Lower bounds from smaller clusters, for a negative biexciton with hole mass 1 and electron mass 3

Five point charges move in continuous three-dimensional space, with H = Σ pᵢ²/2mᵢ + Σᵢ<ⱼ qᵢqⱼ/rᵢⱼ and ħ = 1. Particles 1 to 5 have charges −1, −1, −1, +1, +1 and masses 3, 3, 3, 1, 1. E is the bottom of the spectrum, at zero total momentum. No exclusion principle is imposed, as if identical particles were bosons or all had different internal states. Labels such as 14 name groups of particles. Bound E by splitting H.

Bounds are rounded outwards (lower ones down, upper ones up). Gaps, and percentages of them, come from the printed numbers.

If H is split into pieces, E is at least the sum of their ground energies. An attraction −g/r with kinetic energy νk²/2, where the momentum k is conjugate to the separation, has the ground energy −g²/(2ν). An isolated pair has ν = 1/mᵢ + 1/mⱼ:
attracting pairs | g | ν | energy alone
14, 15, 24, 25, 34, 35 | 1 | 4/3 | −0.375

Drop the repulsions (12, 13, 23, 45) and divide each particle's kinetic energy equally among its attractions. Rounded down, the pairs get ν₁₄ = ν₁₅ = ν₂₄ = ν₂₅ = ν₃₄ = ν₃₅ = 0.5, so E ≥ −½[6 × 1/0.5] = −6.0000. Tuning the shares was found to gain under 1%.

At zero total momentum p₁ can be eliminated, and any combination Σcₙpₙ with cⱼ − cᵢ = 1 (and c₁ = 0) is conjugate to the separation of i and j. A semidefinite program picks
k₁₄ = 0.464p₂ + 0.464p₃ + p₄ + 0.344p₅, ν₁₄ = 0.774
k₁₅ = 0.464p₂ + 0.464p₃ + 0.344p₄ + p₅, ν₁₅ = 0.774
k₂₄ = −0.464p₂ + 0.536p₄ − 0.12p₅, ν₂₄ = 0.774
k₂₅ = −0.464p₂ − 0.12p₄ + 0.536p₅, ν₂₅ = 0.774
k₃₄ = −0.464p₃ + 0.536p₄ − 0.12p₅, ν₃₄ = 0.774
k₃₅ = −0.464p₃ − 0.12p₄ + 0.536p₅, ν₃₅ = 0.774
To three decimals, Σνk² is 0.667p₂² + 0.667p₃² + 1.333p₄² + 1.333p₅² + 0.667p₂·p₃ + 0.667p₂·p₄ + 0.667p₂·p₅ + 0.667p₃·p₄ + 0.667p₃·p₅ + 0.667p₄·p₅, and twice the kinetic energy is 0.667p₂² + 0.667p₃² + 1.333p₄² + 1.333p₅² + 0.667p₂·p₃ + 0.667p₂·p₄ + 0.667p₂·p₅ + 0.667p₃·p₄ + 0.667p₃·p₅ + 0.667p₄·p₅. Unrounded, the latter minus the former is positive semidefinite. So E ≥ −½[6 × 1/0.774] ≥ −3.8760.

A triple can also keep part of a repulsion. Each takes a positive part of the kinetic form, which fixes its three ν (rounded here, with their shares of the isolated values; the rest of each is spent in triples that lack that pair). Its energy is at least inf (hφ)/φ for its Hamiltonian h and any φ > 0 (Barta). Here log φ is a polynomial of 255 terms in compactified distances, and Bernstein expansions verify the infimum. With optimized shares:
145 (and likewise 245, 345): potential −0.2/r₁₄ − 0.2/r₁₅ + (1/3)/r₄₅, with ν₁₄ = 0.2247 (17%), ν₁₅ = 0.2247 (17%), ν₄₅ < 0.0001. Its pair 14 alone would have −0.08901, and the triple is above −0.08917.
124 (and likewise 125, 134, 135, 234, 235): potential −0.4/r₁₄ − 0.4/r₂₄ + 0.5/r₁₂, with ν₁₄ = 0.4494 (34%), ν₂₄ = 0.4494 (34%), ν₁₂ < 0.0001. Its pair 14 alone would have −0.1780, and the triple is above −0.17897.
So E ≥ −3 × 0.08917 − 6 × 0.17897 ≥ −1.3414.

From above, 300 correlated Gaussians give E ≤ −0.8494, in ball arithmetic. Relative to that energy:
pieces | E ≥ | gap | seconds
pairs, equal shares | −6.0000 | 606% | –
pairs, mixed momenta | −3.8760 | 356% | 0.02
triples | −1.3414 | 58% | 59
Thus −1.3414 ≤ E ≤ −0.8494, from the row for triples. Triples close 84% of the gap that pairs leave.

The rest is uncertified. The triples' own trial energies add up to −1.3352, so up to about 1.3% of their gap comes from bounding them, and the rest from the splitting. With the repulsions dropped, the best triples would give about −3.74. In the Gaussian state the repulsion is 0.936 (12, 13, 23) and 0.355 (45), or 43% of the pairs' gap of 3.0266. Each triple's mean in that state exceeds its bound. The last column is the loss, relative to |E|, of the best splitting without that triple and its copies.
triple | mean | excess, over all copies | loss without it
145 (×3) | −0.02702 | 0.18645 | 26%
124 (×6) | −0.12807 | 0.30540 | 189%

The relaxations' optimal ⟨1/r⟩, beside the Gaussian state's:
pairs | coupling | pairs' optimum | triples' optimum | Gaussians
12, 13, 23 | +1 | dropped | under 0.002 | 0.312
14, 15, 24, 25, 34, 35 | −1 | 1.29 | 0.45 | 0.498
45 | +1 | dropped | under 0.002 | 0.355